The Hartree–Fock weight in 1,3,5-triazine, from energy moments

1,3,5-Triazine, C₃H₃N₃, is the planar ring N–CH–N–CH–N–CH, numbered 1 to 6 in that order. The ring atoms lie on a circle in the yz plane, with z pointing from its centre to N1 and numbers increasing from +z towards +y, and outside bonds are radial. Its bonds, and their symmetric copies, are N1–C2 = 1.33 and C–H = 1.09 Å. Ĥ is the Coulomb Hamiltonian of 6 π electrons (36 more are frozen) in 6 orbitals: π₁² π₂² π₃² of Hartree–Fock (RHF) in cc-pVDZ, and the 3 virtual π combinations closest to the STO-3G space. Its rounded integrals define a finite-basis problem, not the continuum one. Energies are in mEh, with totals counted from E(RHF) = −278.705 Eh. The Fock levels are π₁ −603, π₂ −428, π₃ −428, π₄ 182, π₅ 182 and π₆ 414. Percentages are uncertified weights of vectors in excitations i → a of the RHF determinant (only the largest are listed).

ψ is the lowest of 95 ¹A₁ states (in C₂v), with energy E₀. Bound w = |⟨Φ|ψ⟩|², for the RHF determinant Φ, from its Lanczos coefficients a_k (diagonal) and b_k, which encode its energy moments, and a sharp floor under the second level. Bounds are rounded outwards. Widths are taken from the printed bounds; other table entries, intermediate steps and diagnostics use unrounded values.

As exceptions, (V/D)², the share of the variance and the share of the slack come from the printed numbers.

The second ¹A₁ level (26% π₁ → π₅), rounded down, is β = 316. A verified Cholesky factorization of Ĥ − β plus a rank-one term proves that only ψ lies below it (this step needs the whole matrix, and is not timed below). So w is Φ's whole weight below 316. These are the heaviest excitations in ψ, each with the norm V and mean energy D of its part of ĤΦ, and the first-order weight (V/D)² (all uncertified):
excitation | coupling V | energy D | (V/D)² | weight in ψ
π₂ π₃ → π₄ π₅ | 103 | 795 | 0.017 | 0.026
π₂² → π₄² | 85 | 718 | 0.014 | 0.017
π₃² → π₅² | 85 | 718 | 0.014 | 0.017
π₁ π₃ → π₅ π₆ | 90 | 1270 | 0.0050 | 0.012
π₁ π₂ → π₄ π₆ | 90 | 1270 | 0.0050 | 0.012

Their V² make up 69% of the variance, b₁² = 244.85². With a₁ = 0, Cantelli's inequality gives w ≥ 316²/(316² + 244.85²) ≈ 0.624. Next, a₂ = 904.47, so the Ritz values are 452.235 ∓ √(452.235² + 244.85²) = −62.03 and 966.50. As E₀ is below the first, averaging (Ĥ − 966.50)² in Φ gives w ≤ (244.85² + 966.50²)/1028.53² ≈ 0.940 (Gauss). For the other side, the pivots of the Lanczos matrix minus β start from d₁ = −316, with d₂ = 904.47 − 316 + 244.85²/316 = 778.2. Closing the chain with a* = β + b₂²/d₂ = 316 + 424.86²/778.2 = 548.0 makes β an eigenvalue, with the levels −85.1, 316 and 1221.5 (Gauss–Radau) and the lowest eigenvector (1, −0.3476, 0.2333). No spectrum with these moments has less weight below β (Chebyshev–Markov–Stieltjes), so w ≥ 1/(1 + 0.3476² + 0.2333²) ≈ 0.850.

Repeating this for 7 steps (0.3 ms to find a_k and b_k), the lowest levels also enclose E₀ (Lehmann, Ritz). The last column uses the uncertified w = 0.8987:
k | a_k | b_k | d_k | a* | E₀ ≥ | E₀ ≤ | w ≥ | w ≤ | width/(1 − w)
1 | 0 | 245 | −316 | 126 | −189.8 | 0 | 0.624 | 1 | 3.7
2 | 904 | 425 | 778 | 548 | −85.2 | −62.0 | 0.850 | 0.940 | 0.89
3 | 1228 | 661 | 680 | 958 | −77.2 | −71.6 | 0.883 | 0.914 | 0.31
4 | 1861 | 706 | 903 | 868 | −75.2 | −73.9 | 0.8949 | 0.9033 | 0.083
5 | 1580 | 517 | 713 | 691 | −74.71 | −74.50 | 0.8982 | 0.9000 | 0.018
6 | 1281 | 741 | 590 | 1246 | −74.658 | −74.603 | 0.89862 | 0.89919 | 0.0056
7 | 1409 | 404 | 163 | 1318 | −74.6553 | −74.6492 | 0.898655 | 0.898729 | 0.00073

At k = 3, 51% of the slack is in the lower bound, whose spectrum puts 0.071 at 316. The true second level has no weight, and the heaviest excited levels have 0.018 at 318 (43% π₃ → π₅), 0.037 at 517 (40% π₂ π₃ → π₄ π₅) and 0.014 at 532 (16% π₃² → π₅²), uncertified. Lowering β to 121 or 3 would leave w ≥ 0.818 or 0.549. Knowing E₀ = −74.65 would give Eckart's w ≥ 316/390.65 ≈ 0.808, and Gordon's w ≤ 1/(1 + (74.65/244.85)²) ≈ 0.915, and then [0.888, 0.902] at k = 2, [0.8963, 0.8995] at k = 3 and [0.89822, 0.89890] at k = 4.